Weighted Anderson clusters for the spin-(½, 1, ½) Heisenberg branched chain

Each cell n ∈ ℤ has spins aₙ, bₙ and cₙ of lengths ½, 1 and ½ (ħ = 1), and

H = Σₙ [aₙ·cₙ + cₙ·aₙ₊₁ + aₙ·bₙ].

Bound the ground-state energy per cell, e, by sharing each coupling among its copies in a finite cluster, equally and then optimally.

Gaps and percentage ranges come from the printed, rounded bounds, and the ranges are rounded outwards (lower ends down, upper ends up).

If the translates of K add up to H, then e is at least K's lowest level. All bounds are verified and rounded outwards. On the consecutive sites c₁, a₂, b₂, c₂ (written c₁…c₂), equal shares give

K = a₂·c₂ + c₁·a₂ + a₂·b₂.

For total spin 3/2, with c₁ + a₂ and c₁ + a₂ + b₂ of lengths (0, 1), (1, 1) or (1, 2), the matrix is [[−3/4, 5√2/8, √10/8], [5√2/8, −1/8, −√5/8], [√10/8, −√5/8, 3/8]]. The sectors of K begin at −1 for total spin ½ (3 multiplets), −1.5 for 3/2 (3) and 1 for 5/2 (1). So e ≥ −1.5.

On a₁…c₂, equal shares give

K = (1/2) (a₁·c₁ + a₂·c₂ + a₁·b₁ + a₂·b₂) + c₁·a₂.

The sectors of K begin at −1.294 for total spin 0 (6 multiplets), −1.482 for 1 (13), −1.5651 for 2 (11), −0.675 for 3 (5) and 1 for 4 (1). So e ≥ −1.566.

The lowest multiplet has ⟨a₁·c₁⟩ = −0.262 and ⟨a₂·c₂⟩ = −0.310; ⟨a₁·b₁⟩ = −0.93 and ⟨a₂·b₂⟩ = −0.62. To first order, moving part of a positive coupling to a copy with a higher mean raises the level, though the joint optimum need not follow this for every copy. Optimizing and rounding gives

K = 0.12 a₁·c₁ + 0.88 a₂·c₂ + c₁·a₂ + 0.04 a₁·b₁ + 0.96 a₂·b₂.

The sectors of K begin at −1.457 for total spin 0, −1.477 for 1, −1.4963 for 2, −1.380 for 3 and 1 for 4. So e ≥ −1.497.

Matrix-product states of bond dimension χ give e ≤ −1.462 (χ = 2), −1.4669 (χ = 4) and −1.4670 (χ = 8 to 48). For 10 of the 22 clusters tried, picked by their results, the table has the lower bound with equal shares, that level's total spin, and the bound with optimized shares. A gap is the distance to −1.4670 as a fraction of |e| ≈ 1.4670.

cluster | spins | states | equal shares | total spin | gap | optimized | gap | time
c₁…c₂ | 4 | 24 | −1.5 | 3/2 | 2.2% | −1.5 | 2.2% | 0.01 s
b₁…c₂ | 5 | 72 | −1.5 | degenerate | 2.2% | −1.5 | 2.2% | 0.01 s
a₁…c₂ | 6 | 144 | −1.566 | 2 | 6.7% | −1.497 | 2.0% | 0.05 s
c₁…c₃ | 7 | 288 | −1.485 | 5/2 | 1.2% | −1.481 | 0.95% | 0.06 s
c₁…a₄ | 8 | 576 | −1.561 | 2 | 6.4% | −1.481 | 0.95% | 0.1 s
a₁…b₃ | 8 | 864 | −1.553 | 5/2 | 5.9% | −1.492 | 1.7% | 0.2 s
b₁…c₃ | 8 | 864 | −1.485 | degenerate | 1.2% | −1.481 | 0.95% | 0.08 s
a₁…c₃ | 9 | 1728 | −1.520 | 3 | 3.6% | −1.479 | 0.82% | 0.2 s
c₁…c₄ | 10 | 3456 | −1.479 | 7/2 | 0.82% | −1.4740 | 0.48% | 0.5 s
c₁…a₅ | 11 | 6912 | −1.539 | 3 | 4.9% | −1.4739 | 0.47% | 2 s

So −1.4739 ≤ e ≤ −1.4670. The lower bound comes from the row c₁…a₅, by a separate certificate that is not printed. The cluster a₁…b₃, which cuts c₀·a₁ on the left and a₃·c₃ on the right, leaves an optimized gap of 0.0250, which is 1.8 times the 0.0140 of c₁…a₄, which cuts a₁·c₁ on the left and a₄·c₄, a₄·b₄ on the right. On a₁…c₃ optimizing gains 0.041. With the rest kept equal, reweighting aₙ·cₙ alone recovers 6% of the unrounded gain; cₙ·aₙ₊₁ alone, under 0.1%; aₙ·bₙ alone, 40% (separate gains need not add up).

On c₁…a₅, the rounded shares below, listed from left to right, prove e ≥ −1.4740. This cluster's −1.4739 in the table above uses the shares before rounding. At the optimum, some state of the lowest level gives all copies of a term one mean. The means are uncertified.

term | copies' means at equal shares | new shares | common mean at the optimum | trial state
aₙ·cₙ | −0.36, −0.36, −0.25 | 0.27, 0.54, 0.19 | −0.343 | −0.335
cₙ·aₙ₊₁ | −0.32, −0.28, −0.27, −0.67 | 0.18, 0.54, 0.27, 0.01 | −0.342 | −0.335
aₙ·bₙ | −0.81, −0.82, −0.87 | 0.22, 0.55, 0.23 | −0.789 | −0.798

The classical energy is −1, so fluctuations deepen it by 46.7 to 47.4%. Linear spin-wave theory gives −1.4531, above [−1.4739, −1.4670].

With coupling J on aₙ·bₙ, the cluster a₁…c₂ has these rounded best shares. The upper bounds use χ ≤ 16.

J | equal-share bound | shares of aₙ·cₙ | aₙ·bₙ | e ≥ | e ≤
0.25 | −1.067 | 0.28, 0.72 | 0.02, 0.23 | −1.048 | −0.968
0.5 | −1.209 | 0.2, 0.8 | 0.05, 0.45 | −1.164 | −1.105
1.5 | −1.973 | 0, 1 | 0, 1.5 | −1.906 | −1.889
2 | −2.412 | 0, 1 | 0, 2 | −2.3508 | −2.3411